Grand potential of free fermions on the stacked trellis lattice with two types of bond at T = 1

The infinite stacked trellis lattice has sites A and B in each cell (r₁,r₂,r₃). With a bare letter meaning cell 0, the bonds of type 1 are the translates of A–A(1,0,0), A–A(0,0,1), A–B, A–B(−1,0,0), B–B(1,0,0) and B–B(0,0,1); those of type 2 are the translates of A–B(0,−1,0). Spinless fermions hop with the one-particle matrix h, whose elements are −2 on type 1 and −1 on type 2, with site energies 2 measured from the chemical potential. With Boltzmann's constant 1, bound W = 1 − T ln 2 − Ω, where Ω is the grand potential per site.

Bounds are rounded outwards (lower ones down, upper ones up), and the gaps between them come from the printed numbers.

Over h's eigenvalues ε, Ω = ⟨ε⟩/2 − T⟨ln 2cosh(ε/2T)⟩. So W is the mean of g(x) = ln cosh((1/2)√x) over the spectrum of x = h². As a sum of T ln(1 + x/ν²) over Matsubara frequencies ν, g has derivatives of alternating sign. The largest absolute row sum of h is 15, so x ≤ 225.

Summing the squares in a row of hᵏ gives the diagonal of h²ᵏ.
h²: 7×2² + 1² = 29; h⁴: 29² + 12×8² + 11×4² + 4×2² = 1801; h⁶: 2×150² + 2×126² + 110² + 2×100² + 77² + 4×48² + 26×24² + 4×16² + 16×12² + 5×8² + 2×4² + 2×2² = 142661.

For k = 0, 1, …, the moments mₖ = ⟨xᵏ⟩ begin 1, 29, 1801, 142661, 12802961, 1240994029, 126735195289, 13436603913237. The means of (225 − x)xᵏ begin 196, 4724, 262564, 19295764, 1639672196, 152488461236.

A Gauss, Radau or Lobatto rule replaces the spectrum by a few weighted nodes with the same moments up to order K, fixing none, one or both ends of x's range as nodes. The others are the roots of a polynomial that is orthogonal under the weight which vanishes at those ends. The rule integrates a Hermite interpolant of g, whose remainder has one sign, so rules with a node at 0 give lower bounds and the others upper bounds.
K = 1: Lobatto gives (196/225) g(0) + (29/225) g(225), so W ≥ 0.877.
   Gauss gives g(29), so W ≤ 2.005.
K = 2: Radau gives (960/1801) g(0) + (841/1801) g(1801/29), so W ≥ 1.516.
   Radau gives 0.9756 g(1181/49) + (60/2461) g(225) ≈ 1.726 + 0.166, so W ≤ 1.892.
K = 3: Lobatto gives 0.4934 g(0) + 0.50167 g(55.581) + 0.004962 g(225) ≈ 0 + 1.5226 + 0.0338, so W ≥ 1.556.
   Gauss, from the roots of 5x² − 471x + 4654, gives 0.75221 g(11.217) + 0.2478 g(82.98) ≈ 0.7642 + 0.9569, so W ≤ 1.722.
K = 4: Radau, from the roots of 537x² − 68722x + 1626185, gives 0.3692 g(0) + 0.4894 g(31.34) + 0.1414 g(96.64) ≈ 0 + 1.032 + 0.597, so W ≥ 1.629.
   Radau, from the roots of 113853x² − 9928193x + 86770840, gives 0.7187 g(9.853) + 0.28024 g(77.349) + 0.001079 g(225) ≈ 0.6603 + 1.0381 + 0.0073, so W ≤ 1.706.
K = 5: Lobatto, from the roots of x² − 120.623x + 2619.70, gives 0.34983 g(0) + 0.48563 g(28.409) + 0.16430 g(92.21) + 0.00023674 g(225) ≈ 0 + 0.9599 + 0.6750 + 0.0016, so W ≥ 1.636.
   Gauss, from the roots of 243906x³ − 39314991x² + 1501765211x − 7540766194, gives 0.5823 g(5.899) + 0.3312 g(49.58) + 0.08649 g(105.7) ≈ 0.353 + 0.937 + 0.385, so W ≤ 1.675.

Gaps are relative to the last row's midpoint, W ≈ 1.66, and some odd K are skipped.
K | W ≥ | W ≤ | gap/W
6 | 1.652 | 1.671 | 1.1%
7 | 1.6539 | 1.6636 | 0.58%
8 | 1.6577 | 1.6628 | 0.31%
10 | 1.6591 | 1.6606 | 0.090%
12 | 1.65958 | 1.65999 | 0.025%
14 | 1.65969 | 1.65982 | 0.0078%
These rules and 14 exact moments took 0.3 s. The high-temperature series begins with about 3.625 − 9.380 + 49.54 − 337.4 ≈ −293.6, with growing terms. Over a range of T, K = 8 gives:
T | W ≥ | W ≤
4 | 0.794093 | 0.794094
2 | 1.253626 | 1.253715
1 | 1.6577 | 1.6628
1/2 | 1.913 | 1.947
1/4 | 2.047 | 2.115

Now reverse the hopping's sign on the A–A(0,0,1) bonds.
h²: 7×2² + 1² = 29; h⁴: 29² + 8×8² + 9×4² + 4×2² = 1513; h⁶: 2×126² + 2×114² + 110² + 2×68² + 61² + 4×40² + 12×24² + 4×16² + 6×12² + 9×8² + 12×4² + 2×2² = 98789.
The moments become 1, 29, 1513, 98789, 7283409, 579412909, …, first differing at m₂. With the same K for both models, it takes K = 4 to prove that this lowers Ω, by W ≥ 1.724 against the old bound, W ≤ 1.706.